The Neumann gap of a polyomino of 17 squares

· A · · · · ·
· B C · · · ·
D E F G H I J
K · · · · L ·
M · · · · · ·
N O P · · · ·
· Q · · · · ·

With ∂ψ/∂n = 0 on the boundary of these 17 unit squares, the continuum −∇² has λ₁ = 0. Bound λ₂. Refine the bounds with high-order elements.

Bounds are rounded outwards (lower ones down, upper ones up). Widths come from the printed bounds.

Let m be the mean of ψ on a square. Over adjacent pairs, Σ(m − m′)² ≤ ∫|∇ψ|², and the variance within the squares is at most ∫|∇ψ|²/π². Adding the variances between and within them gives 1/λ₂ ≤ 1/a + 1/π², where a is the gap of the squares' graph Laplacian.

Dropping CF leaves a tree. Join every pair of squares by its path. By Cauchy–Schwarz, 17/a is at most the largest total length of the paths through one link.

link | smaller side | sizes | each side's summed distances to it | total length
DE | DKMNOPQ | 7, 10 | 20, 25 | 7×10 + 10×20 + 7×25 = 445
DK | KMNOPQ | 6, 11 | 14, 35 | 6×11 + 11×14 + 6×35 = 430
EF | FGHIJL | 6, 11 | 14, 32 | 6×11 + 11×14 + 6×32 = 412
KM | MNOPQ | 5, 12 | 9, 46 | 5×12 + 12×9 + 5×46 = 398
FG | GHIJL | 5, 12 | 9, 43 | 5×12 + 12×9 + 5×43 = 383
MN | NOPQ | 4, 13 | 5, 58 | 4×13 + 13×5 + 4×58 = 349
GH | HIJL | 4, 13 | 5, 55 | 4×13 + 13×5 + 4×55 = 337
NO | OPQ | 3, 14 | 2, 71 | 3×14 + 14×2 + 3×71 = 283
HI | IJL | 3, 14 | 2, 68 | 3×14 + 14×2 + 3×68 = 274
BE | ABC | 3, 14 | 2, 47 | 3×14 + 14×2 + 3×47 = 211
OP | P | 1, 16 | 0, 86 | 16 + 86 = 102
OQ | Q | 1, 16 | 0, 86 | 16 + 86 = 102
IJ | J | 1, 16 | 0, 83 | 16 + 83 = 99
IL | L | 1, 16 | 0, 83 | 16 + 83 = 99
AB | A | 1, 16 | 0, 62 | 16 + 62 = 78
BC | C | 1, 16 | 0, 62 | 16 + 62 = 78

So a ≥ 17/445 and λ₂ ≥ 0.0380. The full Laplacian has the diagonal (1, 3, 2, 2, 3, 3, 2, 2, 3, 1, 2, 1, 2, 2, 3, 1, 1). With 0.0528 taken off it, the pivots are 0.947, 1.89, 1.42, 1.95, 1.71, 1.14, 1.07, 1.01, 1.96, 0.437, 0.769, −0.339, 1.33, 1.20, 2.11, 0.474, 0.00038. Only L's is negative, so a > 0.0528 and λ₂ ≥ 0.0525. From above, try a bilinear ψ with these corner values:

  ·  −4  −4   ·   ·   ·   ·   ·
  ·  −4  −4  −5   ·   ·   ·   ·
  3  −1  −4  −8 −14 −18 −21 −22
  5   3  −4  −9 −14 −19 −21 −22
 11  11   ·   ·   · −21 −21   ·
 17  18  22  23   ·   ·   ·   ·
 19  21  22  23   ·   ·   ·   ·
  ·  22  22   ·   ·   ·   ·   ·

Summed from A to Q, ∫|∇ψ|² = (0 + 36 + 60 + 112 + 190 + 124 + 184 + 124 + 40 + 6 + 304 + 16 + 256 + 52 + 60 + 6 + 4)/6 = 787/3, ∫ψ² = (576 + 396 + 1020 + 280 + 172 + 1468 + 4648 + 9568 + 14062 + 16644 + 2176 + 15136 + 7438 + 12682 + 15528 + 18228 + 17032)/36 = 68527/18 and ∫ψ = −3/2. Without its mean, ψ gives λ₂ ≤ 0.0690. On triangles of diameter h, Crouzeix–Raviart elements with Liu's correction, and conforming linear ones, give these lower and upper bounds:

h | edges | lower | upper | width/upper | time
1 | 119 | 0.0575 | 0.0695 | 17% | 10 ms
1/2 | 442 | 0.0607 | 0.0655 | 7.3% | 20 ms
1/4 | 1700 | 0.0620 | 0.0640 | 3.1% | 50 ms
1/8 | 6664 | 0.06262 | 0.06338 | 1.2% | 0.3 s (also bounding λ₃ to λ₆)

The finest mesh also proves λ₃ ≥ ρ = 0.178. For a normalized trial state u of energy Λ < ρ and a field σ with div σ = −Λu and σ·n = 0 on the walls, let η² = ∫|σ − ∇u|². Lehmann–Goerisch gives 1/λ₂ ≤ 1/Λ + ρη²/(Λ²(ρ − Λ)).

degree | triangles | η² | lower | upper Λ | width/upper | time
2 | 68 | 0.0015 | 0.0617 | 0.06404 | 3.7% | 20 ms
3 | 284, graded | 1.92×10⁻⁵ | 0.062973 | 0.0630037 | 0.049% | 50 ms
4 | 500, graded | 5.3×10⁻⁷ | 0.06298937 | 0.06299020 | 0.0013% | 0.1 s